Charge transfer with four strictly correlated electrons on 7 sites of a triangular lattice

A finite lattice model has four electrons, at most one per site. Along two unit vectors at 60°, the sites are A (0,0), B (2,0), C (1,1), D (7,0), E (8,0), F (7,1), G (6,2):

  A   B         D E
     C           F
                G

The softened Coulomb pair energy 500/√(r² + 4) is rounded to w = 224, 189, 177, 93, 88, 85, 79, 73, 69, 67, 64, 61 at squared distances r² = 1, 3, 4, 25, 28, 31, 36, 43, 49, 52, 57, 64. For 0 ≤ x ≤ 0.65 the mean occupations are ρ = A 1 − x, B 1 − x, C 0.85, D 0.35 + x, E 0.25 + x, F 0.3, G 0.25. A plan is a mixture of configurations (lists of occupied sites) with these means, and V(x) is the least mean repulsion of any plan.

The pair energies are
    B   C  D   E   F   G
A 177 189 69  61  64  67
B     224 93  79  85  88
C         85  73  79  85
D            224 224 189
E                224 177
F                    224

Lower bounds. For a potential u on the sites, let c be the least of repulsion minus summed u over the 35 configurations. Averaging over a plan gives V(x) ≥ c + Σ u_i ρ_i(x), a line of slope u_D + u_E − u_A − u_B. Each u below is optimal at the stated x, and a configuration that attains c is in brackets.
1. At x = 0, u = (104, 180, 181, 34, 0, 15, 27) has c = 837 − 499 = 338 (ABCD) and Σuρ = 461 − 250x, so V ≥ 799 − 250x.
2. At x = 0.65, u = (0, 77, 75, 222, 199, 208, 132) has c = 703 − 498 = 205 (ABDE) and Σuρ = 363.6 + 344x, so V ≥ 568.6 + 344x.
3. Lines 1 and 2 cross at x ≈ 0.39, where u = (77, 154, 154, 52, 18, 27, 0) has c = 837 − 437 = 400 (ABCD) and Σuρ = 392.7 − 161x, so V ≥ 792.7 − 161x.
4. Lines 1 and 3 cross at x ≈ 0.07, where u = (77, 153, 154, 45, 11, 26, 0) has c = 837 − 429 = 408 (ABCD) and Σuρ = 387.2 − 174x, so V ≥ 795.2 − 174x.
5. Lines 2 and 3 cross at x ≈ 0.44, where u = (0, 77, 77, 184, 150, 159, 132) has c = 683 − 393 = 290 (ABDG) and Σuρ = 325.05 + 257x, so V ≥ 615.05 + 257x.
6. Lines 3 and 4 cross at x ≈ 0.19, where u = (77, 156, 154, 48, 14, 29, 0) has c = 837 − 435 = 402 (ABCD) and Σuρ = 392.9 − 171x, so V ≥ 794.9 − 171x.
7. Lines 2 and 5 cross at x ≈ 0.53, where u = (0, 77, 75, 186, 163, 172, 132) has c = 703 − 426 = 277 (ABDE) and Σuρ = 331.2 + 272x, so V ≥ 608.2 + 272x.
8. Lines 3 and 6 cross at x = 0.22, where u = (77, 156, 154, 52, 18, 29, 0) has c = 837 − 439 = 398 (ABCD) and Σuρ = 395.3 − 163x, so V ≥ 793.3 − 163x.
9. Lines 5 and 7 cross at x ≈ 0.46, where u = (0, 77, 77, 184, 161, 170, 132) has c = 649 − 370 = 279 (ABEG) and Σuρ = 331.1 + 268x, so V ≥ 610.1 + 268x.

Upper bounds. At both ends, and wherever the highest line changes, a plan attains it:
x = 0: 0.3 ABCF + 0.25 ABCE + 0.2 ABCD + 0.15 ABDG + 0.1 ABCG costs 0.3·818 + 0.25·803 + 0.2·837 + 0.15·683 + 0.1·830 = 799.
Lines 1 and 4, x = 3.8/76 = 0.05: 0.3 ABCF + 0.25 ABCE + 0.2 ABCD + 0.15 ABDG + 0.05 ACDG + 0.05 BCEG costs 0.3·818 + 0.25·803 + 0.2·837 + 0.15·683 + 0.05·684 + 0.05·726 = 786.5.
Lines 4 and 6, x = 0.3/3 = 0.1: 0.25 ABCE + 0.2 ABCD + 0.2 ABCF + 0.15 ABDG + 0.1 ACDF + 0.1 BCEG costs 0.25·803 + 0.2·837 + 0.2·818 + 0.15·683 + 0.1·710 + 0.1·726 = 777.8.
Lines 6 and 8, x = 1.6/8 = 0.2: 0.25 ABCE + 0.2 ABCD + 0.2 ACDF + 0.2 BCEG + 0.1 ABDF + 0.05 ABDG costs 0.25·803 + 0.2·837 + 0.2·710 + 0.2·726 + 0.1·712 + 0.05·683 = 760.7.
Lines 8 and 3, x = 0.6/2 = 0.3: 0.3 ACDF + 0.25 ABCE + 0.2 BCDE + 0.15 ABDG + 0.1 BCEG costs 0.3·710 + 0.25·803 + 0.2·778 + 0.15·683 + 0.1·726 = 744.4.
Lines 3 and 5, x = 177.65/418 = 0.425: 0.325 BCDE + 0.3 ACDF + 0.125 ABEG + 0.125 ACDE + 0.1 BCEG + 0.025 ABDG costs 0.325·778 + 0.3·710 + 0.125·649 + 0.125·701 + 0.1·726 + 0.025·683 = 724.275.
Lines 5 and 9, x = 4.95/11 = 0.45: 0.35 BCDE + 0.3 ACDF + 0.15 ABEG + 0.1 ACDE + 0.05 BCEG + 0.05 CDEG costs 0.35·778 + 0.3·710 + 0.15·649 + 0.1·701 + 0.05·726 + 0.05·833 = 730.7.
Lines 9 and 7, x = 1.9/4 = 0.475: 0.35 BCDE + 0.275 ACDF + 0.15 ABEG + 0.1 ACDE + 0.1 CDEG + 0.025 BCEF costs 0.35·778 + 0.275·710 + 0.15·649 + 0.1·701 + 0.1·833 + 0.025·764 = 737.4.
Lines 7 and 2, x = 39.6/72 = 0.55: 0.25 ACDE + 0.25 CDEG + 0.2 BCDE + 0.15 ABDF + 0.1 BCEF + 0.05 ACDF costs 0.25·701 + 0.25·833 + 0.2·778 + 0.15·712 + 0.1·764 + 0.05·710 = 757.8.
x = 0.65: 0.25 CDEG + 0.2 ACDE + 0.2 BCDE + 0.2 CDEF + 0.1 ABDF + 0.05 ABDE costs 0.25·833 + 0.2·701 + 0.2·778 + 0.2·909 + 0.1·712 + 0.05·703 = 792.2.
Mixing neighbouring plans attains it in between, so V is exact throughout. Its greatest sag below its end-to-end chord is 70.28, and relative to that the largest gap was 40% with 2 lines, 11% with 3 or 4, 1.6% with 5 or 6, 0.23% with 7 and 0.10% with 8.

At a kink two potentials are optimal, so their difference stops a combination of counts n from fluctuating:
x | slope | in every optimal plan
0.05 | −250 → −174 | n(DEF) = 1
0.1 | −174 → −171 | n(ACG) = 2
0.2 | −171 → −163 | n(DE) = 1
0.3 | −163 → −161 | n(BF) = 1
0.425 | −161 → 257 | n(ABC) = 2
0.45 | 257 → 268 | n(EF) = 1
0.475 | 268 → 272 | n(DEF) − n(C) = 1
0.55 | 272 → 344 | n(DEF) = 2
For any bias b between −161 and 257, V(x) − bx is least at x = 0.425.